The order of the levels of a sum of two powers

In the continuum in three dimensions, H = −∇² + V(r) (ħ = 1, mass ½), with V(r) = r^(5/2) + 15r. A level's label starts with its number of radial nodes plus one. In what order do the lowest levels come, and how short a proof does each step have?

Bounds are rounded outwards (lower ones down, upper ones up), and each staircase's heights away from the curve that it bounds, sometimes with an extra margin. Gaps between levels come from the printed numbers.

At a fixed energy ε, the reduced radial function obeys w″ = Qw, with Q = ℓ(ℓ + 1)/r² + (V − ε). By Sturm's theorem its zeros count the sector's levels below ε, and raising Q can only remove zeros. So a staircase above Q can prove that one level is below ε, and a staircase below Q that the next is above. The table lists consecutive levels from a validated integration, with the running number of states, not counting spin. It then gives the uncertified kinetic energy, the gap to the next level, between the middles of their intervals and relative to the lower one's kinetic energy, a separating ε, and the fewest steps found for the two staircases, with at most 60 each and round radii.

level | E between | states | ⟨T⟩ | gap | ε | steps
1s | 14.641 and 14.642 | 1 | 5.08 | 132% | 18 | 5 + 2
1p | 21.345 and 21.346 | 4 | 7.54 | 68% | 24 | 8 + 7
2s | 26.457 and 26.458 | 5 | 9.55 | 9.2% | 26.9 | 50 + 27
1d | 27.339 and 27.340 | 10 | 9.81 | 48% | 29 | 11 + 6
2p | 32.049 and 32.050 | 13 | 11.7 | 7.5% | – | none found
1f | 32.921 and 32.922 | 20 | 12.0 | 32% | 35 | 9 + 12
3s | 36.813 and 36.814 | 21 | 13.7 | 4.3% | – | none found
2d | 37.406 and 37.407 | 26 | 13.9 | 5.9% | – | none found
1g | 38.229 and 38.230 | 35 | 14.1 | – | – | –

Three of these pairs of staircases are written out below. On a step of height ±k², let a be k times its length. Then y = w′/w becomes k(y + k tanh a)/(k + y tanh a) for +k², and k(y − k tan a)/(k + y tan a) for −k². w starts at zero, and the last step adds a zero if it's entered with y < −k. A wall is an infinitely high step, which starts w at zero or ends the count. Each row gives the radius where a step ends, its height (proved in interval arithmetic), a, the new y and the zeros so far. The proof itself uses unrounded a and y.

For 1p < 24, Q = 2/r² − 24 + 15r + r^(5/2), and a staircase above Q must give at least one zero:
r | height | a | y | zeros
0.17 | wall | – | ∞ | 0
0.32 | 47.77 | 1.037 | 8.900 | 0
0.46 | 0.39 | 0.08743 | 3.992 | 0
0.88 | −7.49 | 1.149 | −0.4968 | 0
1.1 | −4.57 | 0.4703 | −1.796 | 0
1.35 | −0.53 | 0.1820 | −3.534 | 0
1.9 | 10.04 | 1.743 | 11.31 | 1
∞ | wall | – | – | 1

For 2s > 24, Q = −24 + 15r + r^(5/2), and a staircase below Q must give at most one zero:
r | height | a | y | zeros
0.265 | −24.1 | 1.301 | 1.358 | 0
0.82 | −20 | 2.482 | 6.312 | 1
1.05 | −11.1 | 0.7663 | 1.100 | 1
1.2 | −7.2 | 0.4025 | −0.03629 | 1
1.4 | −4.5 | 0.4243 | −1.002 | 1
1.65 | −0.7 | 0.2092 | −1.582 | 1
∞ | 4.2 | – | k ≈ 2.049 | 1

For 1d < 29, Q = 6/r² − 29 + 15r + r^(5/2), and a staircase above Q must give at least one zero:
r | height | a | y | zeros
0.285 | wall | – | ∞ | 0
0.45 | 49.19 | 1.157 | 8.552 | 0
0.59 | 7.52 | 0.3839 | 4.462 | 0
0.73 | −2.64 | 0.2275 | 2.498 | 0
1.1 | −6.27 | 0.9265 | −0.3588 | 0
1.25 | −4.66 | 0.3238 | −1.147 | 0
1.4 | −2.61 | 0.2423 | −1.876 | 0
1.55 | −0.26 | 0.07649 | −2.667 | 0
1.8 | 4.2 | 0.5123 | −4.403 | 0
2.4 | 16.97 | 2.472 | 6.367 | 1
∞ | wall | – | – | 1

For 2p > 29, Q = 2/r² − 29 + 15r + r^(5/2), and a staircase below Q must give at most one zero:
r | height | a | y | zeros
0.275 | 1.6 | 0.3479 | 3.782 | 0
1.15 | −14.2 | 3.297 | 2.756 | 1
1.4 | −8.9 | 0.7458 | 0.0001953 | 1
1.6 | −4.7 | 0.4336 | −1.003 | 1
1.85 | −1 | 0.2500 | −1.692 | 1
∞ | 3.9 | – | k ≈ 1.975 | 1

For 1f < 35, Q = 12/r² − 35 + 15r + r^(5/2), and a staircase above Q must give at least one zero:
r | height | a | y | zeros
0.49 | wall | – | ∞ | 0
0.72 | 22.5 | 1.091 | 5.950 | 0
0.91 | −0.61 | 0.1484 | 2.727 | 0
1.35 | −6.04 | 1.081 | −0.6119 | 0
1.5 | −4.41 | 0.3150 | −1.432 | 0
1.7 | −1.57 | 0.2506 | −2.478 | 0
1.95 | 2.72 | 0.4123 | −4.436 | 0
2.6 | 16.68 | 2.655 | 5.194 | 1
∞ | wall | – | – | 1

For 3s > 35, Q = −35 + 15r + r^(5/2), and a staircase below Q must give at most two zeros:
r | height | a | y | zeros
0.22 | −35.1 | 1.303 | 1.623 | 0
0.67 | −31.7 | 2.534 | 6.932 | 1
0.84 | −24.6 | 0.8432 | 0.5305 | 1
1.3 | −21.8 | 2.148 | 9.334 | 2
1.45 | −13.6 | 0.5532 | 2.753 | 2
1.6 | −10.8 | 0.4930 | 0.6814 | 2
1.7 | −7.8 | 0.2793 | −0.1117 | 2
1.8 | −5.8 | 0.2408 | −0.7113 | 2
1.95 | −3.7 | 0.2885 | −1.440 | 2
2.1 | −0.5 | 0.1061 | −1.935 | 2
2.35 | 2.8 | 0.4183 | −2.347 | 2
∞ | 8.7 | – | k ≈ 2.950 | 2